Weighted clusters for the spin-1/2 Heisenberg model on a bond-depleted body-centred cubic lattice, J = (1, 0.3)

Spins 1/2 sit on an infinite body-centred cubic lattice with 1/2 of its bonds removed. Its 3D cell has six sites (A1 to A3, B1 to B3), and B3(0,0,−1) is B3 shifted by (0,0,−1) cells. Each cell's twelve bonds form two symmetry classes:
class 1, J₁ = 1: A1–B1, A1–B2, A2–B1, A2–B3(0,0,−1), A3–B2, A3–B3 (making chains)
class 2, J₂ = 0.3: A1–B1(0,1,0), A1–B2(1,0,0), A2–B1(0,1,0), A2–B3(−1,−1,−1), A3–B2(1,0,0), A3–B3(−1,−1,0) (making chains)
H = Σ J Sᵢ·Sⱼ counts each bond once, with ħ = 1. Bound the ground-state energy per site, e.

Bounds are rounded outwards (lower ones down, upper ones up). Unless stated otherwise, gaps and percentages come from the printed numbers.

Let c₁, c₂ be the means of ⟨S·S⟩ over each class. Then e = c₁ + 0.3 c₂. Adding angular momenta shows 2c₁ ≥ −1 on a two-arm star (A1, B1, B2) and 2c₁ + c₂ ≥ −5/4 on a three-arm star (A1, B1, B2, B1(0,1,0)). Multiplying by 0.2 and 0.3 and summing gives e ≥ −0.5750.

Any state bounds e from above. These repeat a unit along the given cell vectors, perhaps with commuting or disjoint gates on top, so that interval arithmetic can evaluate them on the infinite lattice.
optimized unit | repeated by | e ≤
six unentangled spins | (1,0,0) (0,1,0) (0,0,1) | −0.325 + 10⁻⁶
six spins with 12 commuting gates exp(−iθSᶻSᶻ), one a bond, in local axes | (1,0,0) (0,1,0) (0,0,1) | −0.4535
one 12-site cluster | (1,1,−1) (1,0,0) (0,1,1) | −0.4523
one 12-site cluster joined by two 4-site gates | (1,1,−1) (1,0,0) (0,1,1) | −0.4643

For Anderson's cluster bound, spread one cell's total couplings, 6 for c₁ and 1.8 for c₂, over the matching terms in a cluster, to make an operator W. Averaged over its symmetry copies, ⟨W⟩ = 6e in the ground state, so e ≥ λ/6 for its lowest eigenvalue λ. The weights can be tuned, and other terms added with weights that cancel over equivalent places, since neither changes that average. These are five of 46 clusters tried with tuned weights, each the best trade-off of bound and simplicity in its size range, except V, picked as a weaker contrast:
I, B1 with its four neighbours: B1, A1(0,−1,0), A2(0,−1,0), A1, A2
II, a class-1 bond with five of its six neighbours and one further site: A1, B1, A2, B1(0,1,0), B2, B2(1,0,0), A1(0,−1,0), A3
III, B1 with its four neighbours and six further sites: B1, A1(0,−1,0), A2(0,−1,0), B1(0,−1,0), A1, A2, B1(0,1,0), B2(0,−1,0), B3(0,−1,−1), B2, B3(0,0,−1)
IV, B1 with its four neighbours and eight further sites: B1, A1(0,−1,0), A2(0,−1,0), B1(0,−1,0), A1, A2, B1(0,1,0), B2(0,−1,0), B3(0,−1,−1), B2, B3(0,0,−1), B2(1,0,0), B3(−1,−1,−1)
V, a square with six of its eight neighbours and three further sites: A1, B1, A2, B1(0,1,0), A1(0,1,0), A2(0,1,0), B1(0,2,0), B2, B3(0,0,−1), B2(1,0,0), B3(−1,−1,−1), A3, A3(0,0,−1)

The table has certified lower bounds on e, with the number of free weights in brackets. The gap is from a row's best bound to the best trial state's energy, relative to that energy's magnitude, 0.4643.
cluster | sites | bonds by class | equal weights | tuned weights | added pair terms | added four-site terms | gap | seconds
I | 5 | 2+2 | −0.5419 | none free | −0.5419 (1) | none free | 17% | <0.1
II | 8 | 4+5 | −0.5659 | −0.5238 (7) | −0.5235 (12) | −0.5234 (61) | 13% | 0.3
III | 11 | 8+4 | −0.5313 | −0.5078 (4) | −0.5032 (10) | −0.5028 (35) | 8.3% | 0.6
IV | 13 | 8+6 | −0.5258 | −0.5043 (5) | −0.4974 (15) | not run | 7.1% | 1
V | 13 | 8+8 | −0.5636 | −0.5071 (6) | −0.5011 (13) | not run | 7.9% | 1
On IV, tuned weights close 35% of the gap from −0.5258 and added pair terms 11%.

Number the sites of IV from 1 to 13. Each row's terms share its weight evenly.
for | terms | equal weight | mean in a ground state of that W | tuned weight
c₁ | 1–5, 1–6 | 1.5 | −0.362 | 3.2
c₁ | 2–4, 3–4 | 1.5 | −0.387 | 1
c₁ | 2–8, 3–9 | 1.5 | −0.562 | 0.6
c₁ | 5–10, 6–11 | 1.5 | −0.528 | 1.2
c₂ | 1–2, 1–3 | 0.6 | −0.162 | 1.1
c₂ | 5–7, 6–7 | 0.6 | −0.254 | 0.3
c₂ | 5–12, 6–13 | 0.6 | −0.246 | 0.4
Equal weights let c₁ be −0.562 on 2–8 but −0.362 on the equivalent 1–5. Tuning gives these two terms the weights 0.30 and 1.6, and both means become −0.445 in a mixture of the tuned W's lowest states. For total Sᶻ = 1/2, 3/2, 5/2, 7/2, 9/2, W's lowest levels are −3.0259, −3.0259, −3.0259, −2.6053, −1.8770, and no other sector goes below the least of them. With these rounded weights, interval Cholesky factorization proves W ≥ −3.0260, so e ≥ −0.5044. The table's −0.5043 comes from a separate certificate, with the weights tuned to seven decimals.

That optimum still tells apart operators that the lattice makes equivalent. Added terms equalize the sets (a), (b) and (c) in turn, each the best of up to four tried, using five of the ten further free weights.
set | added terms | mean just before its turn | weight
(a) | S·S on 1–4 | 0.152 | −0.2
(a) | S·S on 1–7 | 0.154 | −0.16
(a) | S·S on 10–12, 11–13 | 0.217 | 0.36
(b) | S·S on 1–8, 1–9 | 0.149 | −0.02
(b) | S·S on 1–12, 1–13 | 0.134 | −0.29
(b) | S·S on 7–10, 7–11 | 0.213 | 0.31
(c) | S·S on 8–13, 9–12 | 0.193 | 0.09
(c) | S·S on 10–13, 11–12 | 0.154 | −0.09
The seven earlier weights are now 3.41, 0.74, 0.45, 1.4, 0.82, 0.45, 0.53. With this rounding, W ≥ −2.9889, so e ≥ −0.4982, a gain of 0.0062. With unrounded weights, the three steps bring 55.7%, 38.6% and 5.7% of the gain. The table's −0.4974 comes from a separate certificate, with all 15 free weights tuned to seven decimals.

The best lower bound is the table's entry for IV with added pair terms, whose certificate isn't printed. So −0.4974 ≤ e ≤ −0.4643, which is 0.1393 to 0.1724 below the unentangled state's −0.325. Quantum Monte Carlo on 864 sites at temperature 1/40 gives an uncertified −0.4733 ± 0.0001, 73% of the way from the lower bound to the upper.
uncertified mean | optimum of cluster IV | best trial state | difference × coefficient in e
c₁ | −0.4410 | −0.4264 | 0.0146
c₂ | −0.1878 | −0.1265 | 0.0184
The last column adds up to 0.0330, which differs from cluster IV's gap of 0.0331 owing to rounding.

Retuning cluster IV, without added terms, at other values of J₂ gives these bounds, beside its uncertified means:
J₂ | e ≥ | c₁ | c₂
−0.3 | −0.4991 | −0.46 | 0.15
−0.1 | −0.4747 | −0.47 | 0.09
0.1 | −0.4738 | −0.46 | −0.10
0.5 | −0.5518 | −0.42 | −0.27
0.7 | −0.6117 | −0.39 | −0.32
1.1 | −0.7547 | −0.33 | −0.38
Used as a trial state at another J₂, the original ground state has energy e + (c₂)(J₂ − 0.3), which can't be below that row's bound. Since e ≤ −0.4643, J₂ = 1.1 gives c₂ ≥ (−0.7547 + 0.4643)/0.8 ≥ −0.363 and J₂ = −0.1 gives c₂ ≤ (−0.4747 + 0.4643)/(−0.4) ≤ 0.026.